Traces of powers of H for five Pauli strings on four qubits

Each site has a spin ½ with Pauli matrices X, Y, Z, and a string is a product of these. From symmetries and four moments of the spectrum, bound the lowest eigenvalue E₀ of
  (a) H = −Y₁ − 3Y₃ + X₁Y₂X₃ − 4Z₁X₂Y₃ + 4X₁Z₃X₄
  (b) H = −Y₁ + Y₃ − 3X₁Y₂X₃ + 3Z₁X₂Y₃ − X₁Z₃X₄
  (c) H = Y₁ + 2Y₃ − 2X₁Y₂X₃ − Z₁X₂Y₃ + X₁Z₃X₄

Bounds are rounded outwards (lower ones down, upper ones up). Percentages come from the rounded numbers as printed.

(a) Let τ be the trace divided by 16, which picks out the constant term. Then τ(H) = 0 and τ(H²) = 1 + 9 + 1 + 16 + 16 = 43. The commuting pairs give
  2(−Y₁)(−3Y₃) = 6Y₁Y₃
  2(−3Y₃)(−4Z₁X₂Y₃) = 24Z₁X₂
  2(−4Z₁X₂Y₃)(4X₁Z₃X₄) = 32Y₁X₂X₃X₄
so H² = 43 + 6Y₁Y₃ + 24Z₁X₂ + 32Y₁X₂X₃X₄. Pairing equal strings, τ(H³) = 0 and τ(H⁴) = 43² + 6² + 24² + 32² = 3485.

By Samuelson's inequality, a value taken by a fraction w of a list is within √(variance·(1/w − 1)) of its mean. With w = 1/16, E₀ ≥ −√(43·15) = −√645 ≥ −25.3969. But X₄ and Y₁Z₂Z₄ commute with H and anticommute with each other, so every level is at least double. Then w = 1/8 and E₀ ≥ −√301 ≥ −17.3494.

The string X₁Z₂X₃ anticommutes with every term, so −E₀ is a level of equal multiplicity, and E₀² fills at least 1/4 of the spectrum of H². For H², the variance is τ(H⁴) − τ(H²)². Here the mean is 43 and the variance is 3485 − 1849 = 1636. So E₀² ≤ 43 + √(1636·3) = 43 + 2√1227, and E₀ ≥ −10.6329.

The best mixed state proportional to (H − b)² has as its energy the lower root of τ(H²)x² − τ(H³)x − τ(H²)². From 43x² − 1849 = 0, E₀ ≤ −√43 ≤ −6.5574. To do better, take these blocks side by side (unnormalized, with Z = 1 on ↑):
  (1 − 6i)|↑↑↑⟩ + (3 + 2i)|↑↑↓⟩ + (1 − 3i)|↑↓↑⟩ + 7|↑↓↓⟩ + (1 + 6i)|↓↑↑⟩ + (−1 + 2i)|↓↑↓⟩ + (−1 − i)|↓↓↑⟩ + 6|↓↓↓⟩ on sites 1, 2 and 3, with ⟨Y₁⟩ = 32/189, ⟨Y₃⟩ = 110/189, ⟨X₁Z₃⟩ = −152/189, ⟨X₁Y₂X₃⟩ = −4/63, ⟨Z₁X₂Y₃⟩ = 184/189
  |↑⟩ + |↓⟩ on site 4, with ⟨X₄⟩ = 1
A term's mean is the product of its parts' means in the blocks. This gives ⟨H⟩ = −32/189 − 3·(110/189) − 4/63 − 4·(184/189) + 4·(−152/189) = −1718/189 ≤ −9.0899.

Hence −10.6329 ≤ E₀ ≤ −9.0899, a gap of 17% of the trial energy's depth below the spectrum's mean (at 0). Numerically (uncertified) E₀ ≈ −9.1350, so the lower bound has 97% of the slack.

(b) Here τ(H²) = 1 + 1 + 9 + 9 + 1 = 21. The commuting pairs give
  2(−Y₁)(Y₃) = −2Y₁Y₃
  2(Y₃)(3Z₁X₂Y₃) = 6Z₁X₂
  2(3Z₁X₂Y₃)(−X₁Z₃X₄) = 6Y₁X₂X₃X₄
so H² = 21 − 2Y₁Y₃ + 6Z₁X₂ + 6Y₁X₂X₃X₄. Pairing equal strings, τ(H³) = 0 and τ(H⁴) = 21² + 2² + 6² + 6² = 517.

With w = 1/16, E₀ ≥ −√(21·15) = −3√35 ≥ −17.7483. Again every level is at least double. Then w = 1/8 and E₀ ≥ −7√3 ≥ −12.1244.

The string X₁Z₂X₃ anticommutes with every term, so E₀² fills at least 1/4 of the spectrum of H². Here the mean is 21 and the variance is 517 − 441 = 76. So E₀² ≤ 21 + √(76·3) = 21 + 2√57, and E₀ ≥ −6.0083.

From 21x² − 441 = 0, E₀ ≤ −√21 ≤ −4.5825. To do better, start from the uniform mixture with Z₁X₂ = 1, Y₃ = −1. With c = cos θ and s = sin θ, U = exp(iθG/2) has U†PU = cP + i·sPG if P anticommutes with G. Apply U in turn for
  G = X₁Y₂Z₃, c₁ = 4/5, s₁ = −3/5
  G = X₁X₃X₄, c₂ = 21/29, s₂ = 20/29
  G = X₁X₂Y₃, c₃ = 24/25, s₃ = −7/25
Only products of the fixed strings have nonzero means in the starting state, so ⟨Y₁⟩ = −c₁s₃ = 28/125, ⟨Y₃⟩ = −c₁c₂ = −84/145, ⟨X₁Y₂X₃⟩ = −s₁ = 3/5, ⟨Z₁X₂Y₃⟩ = −c₁c₃ = −96/125, ⟨X₁Z₃X₄⟩ = c₁s₂c₃ = 384/725. This gives ⟨H⟩ = −28/125 − 84/145 − 3·(3/5) + 3·(−96/125) − 384/725 ≤ −5.4369.

Hence −6.0083 ≤ E₀ ≤ −5.4369, a gap of 11% of the trial energy's depth below the spectrum's mean (at 0). Numerically E₀ ≈ −5.4514, so the lower bound has 97% of the slack.

(c) Here τ(H²) = 1 + 4 + 4 + 1 + 1 = 11. The commuting pairs give
  2(Y₁)(2Y₃) = 4Y₁Y₃
  2(2Y₃)(−Z₁X₂Y₃) = −4Z₁X₂
  2(−Z₁X₂Y₃)(X₁Z₃X₄) = 2Y₁X₂X₃X₄
so H² = 11 + 4Y₁Y₃ − 4Z₁X₂ + 2Y₁X₂X₃X₄. Pairing equal strings, τ(H³) = 0 and τ(H⁴) = 11² + 4² + 4² + 2² = 157.

With w = 1/16, E₀ ≥ −√(11·15) = −√165 ≥ −12.8453. Again every level is at least double. Then w = 1/8 and E₀ ≥ −√77 ≥ −8.7750.

The string X₁Z₂X₃ anticommutes with every term, so E₀² fills at least 1/4 of the spectrum of H². Here the mean is 11 and the variance is 157 − 121 = 36. So E₀² ≤ 11 + √(36·3) = 11 + 6√3, and E₀ ≥ −4.6252.

From 11x² − 121 = 0, E₀ ≤ −√11 ≤ −3.3166. To do better, take these blocks side by side:
  (6 + 2i)|↑↑↑⟩ + (−2 − 5i)|↑↑↓⟩ + (−1 − i)|↑↓↑⟩ + i|↑↓↓⟩ + (−1 − 6i)|↓↑↑⟩ − 6|↓↑↓⟩ + (1 − 4i)|↓↓↑⟩ + (−4 + 3i)|↓↓↓⟩ on sites 1, 2 and 3, with ⟨Y₁⟩ = −10/17, ⟨Y₃⟩ = −152/187, ⟨X₁Z₃⟩ = −60/187, ⟨X₁Y₂X₃⟩ = 8/17, ⟨Z₁X₂Y₃⟩ = 120/187
  |↑⟩ + |↓⟩ on site 4, with ⟨X₄⟩ = 1
This gives ⟨H⟩ = −10/17 + 2·(−152/187) − 2·(8/17) − 120/187 − 60/187 = −70/17 ≤ −4.1176.

Hence −4.6252 ≤ E₀ ≤ −4.1176, a gap of 12% of the trial energy's depth below the spectrum's mean (at 0). Numerically E₀ ≈ −4.1231, so the lower bound has 99% of the slack.